Envelope bounds from Coulomb and oscillator tangents

(a) A particle in three dimensions has H = −∇² + V with V = r²/2 + (1/2) ln r + √(r² + 1) (ħ²/2m = 1). E(n, ℓ) is the level with n radial nodes and angular momentum ℓ. Enclose E(0, 0), E(0, 1) and E(1, 0).
(b) As in (a), with V = r²/2 + 2 ln r + √(r² + 1).
(c) As in (a), with V = r²/2 + 4 ln r + √(r² + 1).

Bounds are rounded outwards (lower ones down, upper ones up). Percentage gaps come from the rounded numbers as printed.

(a) Here V′ = r + 1/(2r) + r/√(r² + 1), and
  (r²V′)′ = r²(2r² + 3)/(r² + 1)^(3/2) + 3r² + 1/2 ≥ 0
  (V′/r)′ = −r/(r² + 1)^(3/2) − 1/r³ ≤ 0
So V is convex in −1/r and concave in r². It lies above each tangent A − Z/r, with levels A − Z²/(2n + 2ℓ + 2)², and below each tangent B + ω²r², with levels B + ω(4n + 2ℓ + 3).

E(0, 0). The best Coulomb contact solves r³V′ = 2, near r = 0.971. At r = 1, Z = r²V′ = 3/2 + √2/2 and A = V + rV′ = 2 + 3√2/2, so E ≥ 2 + 3√2/2 − (3/4 + √2/4)² > 2.90. For the oscillator r³V′ = 9/2 near 1.23. At r = 4/3, ω² = V′/(2r) = 301/320 and B = V − rV′/2 = 53/60 + ln(4/3)/2, so E ≤ 53/60 + ln(4/3)/2 + 3√(301/320) < 3.94.

E(0, 1). The best Coulomb contact solves r³V′ = 8, near r = 1.45. At r = 3/2, Z = r²V′ = 33/8 + 27√13/52 and A = V + rV′ = 31/8 + 11√13/13 + ln(3/2)/2, so E ≥ 31/8 + 11√13/13 + ln(3/2)/2 − (33/32 + 27√13/208)² > 4.88. For the oscillator r³V′ = 25/2 near 1.65. At r = 5/3, ω² = V′/(2r) = 59/100 + 3√34/68 and B = V − rV′/2 = −1/4 + 43√34/204 + ln(5/3)/2, so E ≤ −1/4 + 43√34/204 + ln(5/3)/2 + 5√(59/100 + 3√34/68) < 5.84.

E(1, 0). The best Coulomb contact solves r³V′ = 8, near r = 1.45. At r = 3/2, Z = r²V′ = 33/8 + 27√13/52 and A = V + rV′ = 31/8 + 11√13/13 + ln(3/2)/2, so E ≥ 31/8 + 11√13/13 + ln(3/2)/2 − (33/32 + 27√13/208)² > 4.88. For the oscillator r³V′ = 49/2 near 1.99. At r = 2, ω² = V′/(2r) = 9/16 + √5/10 and B = V − rV′/2 = −1/4 + 3√5/5 + (1/2) ln 2, so E ≤ −1/4 + 3√5/5 + (1/2) ln 2 + 7√(9/16 + √5/10) < 7.65.

The bounds, and their gap as a share of the state's kinetic energy, are
level | lower | upper | numerical (uncertified) | kinetic energy (uncertified) | gap
E(0, 0) | 2.90 | 3.94 | 3.795 | 1.46 | 71%
E(0, 1) | 4.88 | 5.84 | 5.734 | 2.28 | 42%
E(1, 0) | 4.88 | 7.65 | 7.402 | 3.05 | 91%

(b) Here V′ = r + 2/r + r/√(r² + 1), and
  (r²V′)′ = r²(2r² + 3)/(r² + 1)^(3/2) + 3r² + 2 ≥ 0
  (V′/r)′ = −r/(r² + 1)^(3/2) − 4/r³ ≤ 0
So V is convex in −1/r and concave in r².

E(0, 0). The best Coulomb contact solves r³V′ = 2, near r = 0.799. At r = 3/4, Z = r²V′ = 723/320 and A = V + rV′ = 727/160 + 2 ln(3/4), so E ≥ 727/160 + 2 ln(3/4) − (723/640)² > 2.69. For the oscillator r³V′ = 9/2 near 1.07. At r = 1, ω² = V′/(2r) = 3/2 + √2/4 and B = V − rV′/2 = 3√2/4 − 1, so E ≤ 3√2/4 − 1 + 3√(3/2 + √2/4) < 4.15.

E(0, 1). The best Coulomb contact solves r³V′ = 8, near r = 1.30. At r = 4/3, Z = r²V′ = 872/135 and A = V + rV′ = 37/5 + 2 ln(4/3), so E ≥ 37/5 + 2 ln(4/3) − (218/135)² > 5.36. For the oscillator r³V′ = 25/2 near 1.51. At r = 3/2, ω² = V′/(2r) = 17/18 + √13/13 and B = V − rV′/2 = −1 + 17√13/52 + 2 ln(3/2), so E ≤ −1 + 17√13/52 + 2 ln(3/2) + 5√(17/18 + √13/13) < 6.52.

E(1, 0). The best Coulomb contact solves r³V′ = 8, near r = 1.30. At r = 4/3, Z = r²V′ = 872/135 and A = V + rV′ = 37/5 + 2 ln(4/3), so E ≥ 37/5 + 2 ln(4/3) − (218/135)² > 5.36. For the oscillator r³V′ = 49/2 near 1.86. At r = 2, ω² = V′/(2r) = 3/4 + √5/10 and B = V − rV′/2 = −1 + 2 ln 2 + 3√5/5, so E ≤ −1 + 2 ln 2 + 3√5/5 + 7√(3/4 + √5/10) < 8.64.

The bounds, and their gap as a share of the state's kinetic energy, are
level | lower | upper | numerical (uncertified) | kinetic energy (uncertified) | gap
E(0, 0) | 2.69 | 4.15 | 3.714 | 1.94 | 75%
E(0, 1) | 5.36 | 6.52 | 6.251 | 2.74 | 42%
E(1, 0) | 5.36 | 8.64 | 7.994 | 3.49 | 94%

(c) Here V′ = r + 4/r + r/√(r² + 1), and
  (r²V′)′ = r²(2r² + 3)/(r² + 1)^(3/2) + 3r² + 4 ≥ 0
  (V′/r)′ = −r/(r² + 1)^(3/2) − 8/r³ ≤ 0
So V is convex in −1/r and concave in r².

E(0, 0). The best Coulomb contact solves r³V′ = 2, near r = 0.647. At r = 2/3, Z = r²V′ = 80/27 + 8√13/117 and A = V + rV′ = 14/3 + 17√13/39 + 4 ln(2/3), so E ≥ 14/3 + 17√13/39 + 4 ln(2/3) − (40/27 + 4√13/117)² > 2.04. For the oscillator r³V′ = 9/2 near 0.910. At r = 1, ω² = V′/(2r) = 5/2 + √2/4 and B = V − rV′/2 = 3√2/4 − 2, so E ≤ 3√2/4 − 2 + 3√(5/2 + √2/4) < 4.13.

E(0, 1). The best Coulomb contact solves r³V′ = 8, near r = 1.14. At r = 6/5, Z = r²V′ = 816/125 + 216√61/1525 and A = V + rV′ = 154/25 + 4 ln(6/5) + 97√61/305, so E ≥ 154/25 + 4 ln(6/5) + 97√61/305 − (204/125 + 54√61/1525)² > 5.73. For the oscillator r³V′ = 25/2 near 1.35. At r = 4/3, ω² = V′/(2r) = 77/40 and B = V − rV′/2 = 4 ln(4/3) − 13/15, so E ≤ 4 ln(4/3) − 13/15 + 5√(77/40) < 7.23.

E(1, 0). The best Coulomb contact solves r³V′ = 8, near r = 1.14. At r = 5/4, Z = r²V′ = 445/64 + 125√41/656 and A = V + rV′ = 203/32 + 33√41/82 + 4 ln(5/4), so E ≥ 203/32 + 33√41/82 + 4 ln(5/4) − (445/256 + 125√41/2624)² > 5.63. For the oscillator r³V′ = 49/2 near 1.71. At r = 3/2, ω² = V′/(2r) = 25/18 + √13/13 and B = V − rV′/2 = −2 + 17√13/52 + 4 ln(3/2), so E ≤ −2 + 17√13/52 + 4 ln(3/2) + 7√(25/18 + √13/13) < 9.84.

The bounds, and their gap as a share of the state's kinetic energy, are
level | lower | upper | numerical (uncertified) | kinetic energy (uncertified) | gap
E(0, 0) | 2.04 | 4.13 | 3.281 | 2.71 | 77%
E(0, 1) | 5.73 | 7.23 | 6.727 | 3.43 | 44%
E(1, 0) | 5.63 | 9.84 | 8.644 | 4.13 | 102%